Two strictly correlated electrons in a dot of 16 squares

In the continuous plane, the density ρ is constant on unit squares, listed with their lowest corners: A (1,0) 0.1, B (2,0) 0.1, C (1,1) 0.1, D (2,1) 0.1, E (3,1) 0.1, F (0,2) 0.1, G (1,2) 0.1, H (2,2) 0.1, J (0,3) 0.1, K (1,3) 0.1, L (2,3) 0.1, M (3,3) 0.1, P (1,4) 0.2, Q (3,4) 0.2, R (0,5) 0.1, Y (1,5) 0.3. Pairs at distance d repel with w = 1/d. V is the least mean repulsion of any plan, a joint distribution of the 2 positions with density ρ.

Bounds on V are rounded outwards (lower ones down, upper ones up). Gaps come from the printed numbers.

With ∫rρ = (3.9, 6.7) and ∫r²ρ ≈ 37.53, the mean d² of a pair is at most 2(37.53 − 60.1/2) ≈ 15.0, which would need a fixed centre of mass. As w is falling and convex in d², V ≥ 0.258.

A plan on cell centres becomes a continuous one, with the same distances, when all particles slide together across their cells. This one gives V ≤ 0.298:
probability | cells | d² | repulsion, rounded
0.1 | AP | 16 | 0.2500
0.1 | BK | 10 | 0.3162
0.1 | CY | 16 | 0.2500
0.1 | DY | 17 | 0.2425
0.1 | EP | 13 | 0.2774
0.1 | FQ | 13 | 0.2774
0.1 | GQ | 8 | 0.3536
0.1 | HY | 10 | 0.3162
0.1 | JM | 9 | 0.3333
0.1 | LR | 8 | 0.3536

For a lower bound, take any plan and round each coordinate up or down at random, independently and without bias, to a mesh of spacing h. That adds a variance of h²/6 on average, so if w″ ≤ κ the repulsion rises by at most κh²/6 for each pair and axis, or κh²/3 in all. Lowering 1/d to (3c² − d²)/(2c³) for d < c makes κ = 2/c³. Whatever the plan, each cell's weight goes equally to its corners, giving node occupations m. So for any potential u on the nodes, the rounded plan costs at least the mesh bound, Σmu + min(repulsion − Σu), minimized over all their configurations. For h = 1 and c = 3.4, with an optimal u rounded:
y = 0, x = 1, 2, 3: m = 0.025, 0.05, 0.025; u = 0.006, 0.014, 0
y = 1, x = 1, 2, 3, 4: m = 0.05, 0.1, 0.075, 0.025; u = 0.059, 0.067, 0.048, 0.012
y = 2, x = 0, 1, 2, 3, 4: m = 0.025, 0.075, 0.1, 0.075, 0.025; u = 0.059, 0.113, 0.121, 0.102, 0.054
y = 3, x = 0, 1, 2, 3, 4: m = 0.05, 0.1, 0.1, 0.075, 0.025; u = 0.088, 0.16, 0.192, 0.154, 0.09
y = 4, x = 0, 1, 2, 3, 4: m = 0.025, 0.1, 0.1, 0.1, 0.075; u = 0.096, 0.167, 0.18, 0.161, 0.098
y = 5, x = 0, 1, 2, 3, 4: m = 0.025, 0.15, 0.125, 0.05, 0.05; u = 0.067, 0.119, 0.127, 0.108, 0.061
y = 6, x = 0, 1, 2: m = 0.025, 0.1, 0.075; u = 0.025, 0.065, 0.073
Rounded down, Σmu is 0.2158 and the minimum is 0.0559, with particles at (1, 3) and (4, 4).

Finer meshes, with upper bounds from sliding plans across cells of side h (the best of which stands for V in gap/V), give
h | nodes | c | mesh bound | κh²/3, rounded up | V ≥ | V ≤ | gap/V | time
1 | 30 | 3.4 | 0.271 | 0.017 | 0.254 | 0.298 | 16% | 0.03 s
1/2 | 91 | 3.3 | 0.2777 | 0.0047 | 0.2730 | 0.2863 | 4.7% | 0.04 s
1/3 | 184 | 3.2 | 0.2799 | 0.0023 | 0.2776 | 0.2847 | 2.5% | 0.08 s
1/4 | 309 | 3.1 | 0.2812 | 0.0014 | 0.2798 | 0.2840 | 1.5% | 0.2 s
1/6 | 655 | 3.1 | 0.28148 | 0.00063 | 0.28085 | 0.28357 | 0.96% | 0.6 s
1/8 | 1129 | 3 | 0.28228 | 0.00039 | 0.28189 | 0.28341 | 0.54% | 2 s

Averages over the finest plan (uncertified):
one electron in | its partner's position | distance
A, around (1.5, 0.5) | (2.1, 4.1) | 3.7
B, around (2.5, 0.5) | (1.6, 4.2) | 3.8
C, around (1.5, 1.5) | (2.1, 5.1) | 3.8
D, around (2.5, 1.5) | (1.4, 5.2) | 3.9
E, around (3.5, 1.5) | (1.2, 4.3) | 3.7
F, around (0.5, 2.5) | (3.4, 4.3) | 3.4
G, around (1.5, 2.5) | (2.4, 5.4) | 3.3
H, around (2.5, 2.5) | (1.1, 5.6) | 3.5
J, around (0.5, 3.5) | (3.7, 3.6) | 3.2
K, around (1.5, 3.5) | (3.1, 2.4) | 3.3
L, around (2.5, 3.5) | (0.7, 3.0) | 3.4
M, around (3.5, 3.5) | (0.4, 3.7) | 3.3
P, around (1.5, 4.5) | (2.6, 1.0) | 3.9
Q, around (3.5, 4.5) | (0.9, 2.6) | 3.3
R, around (0.5, 5.5) | (2.7, 3.0) | 3.4
Y, around (1.5, 5.5) | (2.1, 2.0) | 3.6